An image state above a dielectric film in a pressing field

A film of thickness d = 10 and permittivity 2 lies on a substrate of permittivity 6, so v = (1/12)/z + (1/9)Σ (−1/6)ⁿ⁻¹/(z + 10n) over n ≥ 1. In atomic units H = −½ d²/dz² + V on the continuum z > 0, with a hard wall at 0 and V = −v + 0.0002z. Enclose E, the second level.

Bounds are rounded outwards (lower ones down, upper ones up), and coefficients so as to raise the parabola. Gaps and percentages come from the printed numbers.

Near 0, v ≈ (1/12)/z + 0.01028, and far out v ≈ (5/28)/z − (40/49)/z². Since V ≥ −(5/28)/z, the Coulomb level with one node, n = 2, gives E ≥ −(5/28)²/(2·2²) = −25/6272. V is concave in z², so it lies below the parabola −0.003659 + 0.000005011z² that touches at z = 33. Its frequency is ω = √0.000010022, so E ≤ −0.003659 + 3.5ω ≤ 0.007422.

Some values, each from the unrounded v:
z | z·v | V | parabola
0.9 | 0.0918 | −0.102 | −0.00365
3 | 0.107 | −0.0350 | −0.00361
7 | 0.125 | −0.0164 | −0.00341
10 | 0.133 | −0.0113 | −0.00316
20 | 0.149 | −0.00346 | −0.00165
30 | 0.157 | 7.70e-4 | 8.51e-4
40 | 0.161 | 0.00396 | 0.00436
70 | 0.168 | 0.0116 | 0.0209
100 | 0.171 | 0.0183 | 0.0465

Temple's E ≥ ⟨H⟩ − variance/(ρ − ⟨H⟩) needs a floor ρ under all but two levels. Counting nodes in a staircase below V gives ρ = 0.00947.

Lehmann's and Ritz's bounds from z (1 + (α − 1/12)z)exp(−αz), with a geometric sequence of α chosen afresh in each row. The moments (uncertified) are Ritz's, and the variance is that of the mixture with the highest Temple bound. Gaps are relative to the last ⟨v⟩.
functions | first α | ratio | ⟨z⟩ | ⟨v⟩ | variance | lower | upper | gap/⟨v⟩ | seconds, given the α
2 | 0.11 | 1.2 | 31.0 | 0.00737 | 1.6e-6 | 0.00404 | 0.00438 | 0.044 | 0.02
3 | 0.12 | 1.3 | 29.5 | 0.00754 | 4.2e-7 | 0.004173 | 0.004255 | 0.011 | 0.02
4 | 0.1 | 1.2 | 28.6 | 0.00766 | 2.2e-7 | 0.004199 | 0.004217 | 0.0023 | 0.02
6 | 0.08 | 1.2 | 28.6 | 0.00766 | 6.2e-8 | 0.0042110 | 0.0042127 | 2.2e-4 | 0.03
9 | 0.1 | 1.2 | 28.6 | 0.00766 | 2.1e-10 | 0.004211912 | 0.004211948 | 4.7e-6 | 0.05
13 | 0.08 | 1.2 | 28.6 | 0.00766 | 7.9e-12 | 0.0042119430 | 0.0042119444 | 1.8e-7 | 0.05

So 0.0042119430 ≤ E ≤ 0.0042119444. Half of the variance comes from z < 29 with two functions, and from z < 95 with 13. Relative to ⟨v⟩, the earlier lower bound falls short of the best upper one by 107% (Coulomb).

Varying d:
d | parabola | lower | upper
3.5 | 0.007057 | 0.0031850 | 0.0031852
7 | 0.007267 | 0.0038436 | 0.0038439
10 | 0.007422 | 0.0042119 | 0.0042120
14 | 0.007599 | 0.0045665 | 0.0045668
28 | 0.008036 | 0.0052810 | 0.0052813